Ground-state phase diagram of the 3-state Potts model on the stacked kagome lattice

The infinite stacked kagome lattice consists of the integer points (x, y, z) with x and y not both even, with metric R² = x² + xy + y² + z². Each site has one of 3 colours s, and H = Σ J δ(sᵢ, sⱼ), counting each pair once, with couplings labelled by symmetry class.

class | R² | example | pairs per site
1 | 1 | (1,0,0) to (0,1,0), Δz = 0 | 2
1′ | 1 | (1,0,0) to (1,0,1), Δz = ±1 | 1
2 | 2 | (0,1,0) to (1,0,1) | 4

Bound the ground-state energy per site, E₀, for all real J₁, J₁′ and J₂.

With spatial averages P = ⟨δ(sᵢ, sⱼ)⟩, the energy per site is E = 2J₁P₁ + J₁′P₁′ + 4J₂P₂. An inequality that holds in every state of a small cluster can be averaged over all the cluster's symmetry images. That makes it a linear constraint on these moments in any configuration, periodic or not. Below, a, b, c, … are the values on a cluster's sites, in order, and brackets give the classes of their pairs.

On the right triangle a (1,0,0), b (0,1,0), c (1,0,1) [ab in class 1; ac in 1′; bc in 2], weights −1, 1, 1 give ⟨Σ N²⟩ = 3 − 2P₁ − 2P₁′ + 2P₂ ≥ 1, or L₁ = 1 − P₁ − P₁′ + P₂ ≥ 0. Here N is the total weight of the sites of one colour, and 3 integers with a given sum have the least Σ N² when as equal as possible.
On the sites of L₁, weights 1, −1, 1 give ⟨Σ N²⟩ = 3 − 2P₁ + 2P₁′ − 2P₂ ≥ 1, or L₂ = 1 − P₁ + P₁′ − P₂ ≥ 0.
On the triangle a (1,0,0), b (0,1,0), c (1,1,1) [ab in 1; ac, bc in 2], weights 1, 1, −1 give ⟨Σ N²⟩ = 3 + 2P₁ − 4P₂ ≥ 1, or L₃ = 1 + P₁ − 2P₂ ≥ 0.
On a (1,0,0), b (0,1,0), c (1,1,0), d (1,0,1), e (0,1,1) [ab, ac, bc, de in 1; ad, be in 1′; ae, bd, cd, ce in 2], unit weights give ⟨Σ N²⟩ = 5 + 8P₁ + 4P₁′ + 8P₂ ≥ 4+4+1, or L₄ = −1 + 2P₁ + P₁′ + 2P₂ ≥ 0.
On the sites of L₄, weights 1, 1, 1, −1, −1 give ⟨Σ N²⟩ = 5 + 8P₁ − 4P₁′ − 8P₂ ≥ 1, or L₅ = 1 + 2P₁ − P₁′ − 2P₂ ≥ 0.
On a (1,0,0), b (0,1,0), c (1,1,0), d (1,0,1), e (0,1,1), f (1,1,1), with [ab] for δ(a, b), add these lines, whose means follow the arrows:
  [ab] + [ac] + [bc] + [de] + [df] + [ef] → 6P₁
  2([ad] + [be] + [cf]) → 6P₁′
  2([ae] + [af] + [bd] + [bf] + [cd] + [ce]) → 12P₂
Over 3⁶ states the least sum is 4, so L₆ = −2 + 3P₁ + 3P₁′ + 6P₂ ≥ 0.

These, with the obvious P₁′ ≥ 0 and P₂ ≥ 0, enclose a polytope with 8 vertices. As E is linear, its least value at a vertex bounds E₀ from below.

vertex | k with Lₖ = 0 | P₁ | P₁′ | P₂ | E
I | 1, 2, 3, 5 | 1 | 1 | 1 | 2J₁ + J₁′ + 4J₂
II | 1, 4, 5 | 0 | 1 | 0 | J₁′
III | 1, 2 | 1 | 0 | 0 | 2J₁
IV | 6 | 2/3 | 0 | 0 | 4J₁/3
V | 4, 6 | 1/3 | 1/3 | 0 | (2J₁ + J₁′)/3
VI | 2, 3 | 1/3 | 0 | 2/3 | (2J₁ + 8J₂)/3
VII | 4, 6 | 1/3 | 0 | 1/6 | (2J₁ + 2J₂)/3
VIII | 3, 4, 5 | 0 | 0 | 1/2 | 2J₂

Periodic structures realize these:
I: colour 1 everywhere.
II: colour 1 at (1,0,0); colour 2 at (1,1,0); otherwise colour 3, with periods (0,0,1), (2,0,0), (0,2,0) (3-site cell).
III: colour 1 where z ≡ 0 mod 2; otherwise colour 2 (6-site cell).
IV: colour 1 at (1,0,0); colour 2 at (0,1,0), (1,1,0); otherwise colour 3, with periods (2,0,0), (0,2,0), (0,0,2) (6-site cell).
V: colour 1 at (0,1,0), (0,1,1); colour 2 at (1,0,0), (1,1,0); otherwise colour 3, with periods (2,0,0), (0,2,0), (0,0,2) (6-site cell).
VI: colour 1 where x + y + z ≡ 0 mod 2; otherwise colour 2 (6-site cell).
VII: colour 1 at (1,0,0), (0,1,0); colour 2 at (1,0,1), (1,1,1); otherwise colour 3, with periods (2,0,0), (0,2,0), (0,0,2) (6-site cell).
VIII: colour 1 at (0,1,0), (1,1,1); colour 2 at (1,0,0), (0,1,1); otherwise colour 3, with periods (2,0,0), (0,2,0), (0,0,2) (6-site cell).

As all 8 are realized, the bound is always exact. A realized vertex is a ground state wherever no adjacent vertex (in brackets) is lower, for example:
II: J₁ + 2J₂ ≥ 0 (I), 2J₁ ≥ J₁′ (III), J₁ ≥ J₁′ (V), 2J₂ ≥ J₁′ (VIII).
III: J₁′ + 4J₂ ≥ 0 (I), J₁′ ≥ 2J₁ (II), J₁ ≤ 0 (IV), 2J₂ ≥ J₁ (VI).
IV: J₁ ≥ 0 (III), J₁′ ≥ 2J₁ (V), J₂ ≥ J₁ (VII).
V: J₁′ ≥ J₁ (II), 2J₁ ≥ J₁′ (IV), 2J₂ ≥ J₁′ (VII).
VI: 4J₁ + 3J₁′ + 4J₂ ≥ 0 (I), J₁ ≥ 2J₂ (III), J₁ + J₂ ≤ 0 (VIII).
VII: J₁ ≥ J₂ (IV), J₁′ ≥ 2J₂ (V), 2J₂ ≥ J₁ (VIII).
VIII: 2J₁ + J₁′ + 2J₂ ≥ 0 (I), J₁′ ≥ 2J₂ (II), J₁ + J₂ ≥ 0 (VI), J₁ ≥ 2J₂ (VII).

The last table starts from the box in which each moment has its own range, and admits the Lₖ by cluster size. It counts the region's vertices and those that a structure realizes. The searches whose results were kept took 0.05 s, with candidate clusters and inequalities already listed.

inequalities | vertices | realized | relative volume
none | 8 | 3 | 2.89
up to 3 sites | 7 | 5 | 1.37
up to 5 sites | 6 | 5 | 1.004
up to 6 sites | 8 | 8 | 1.000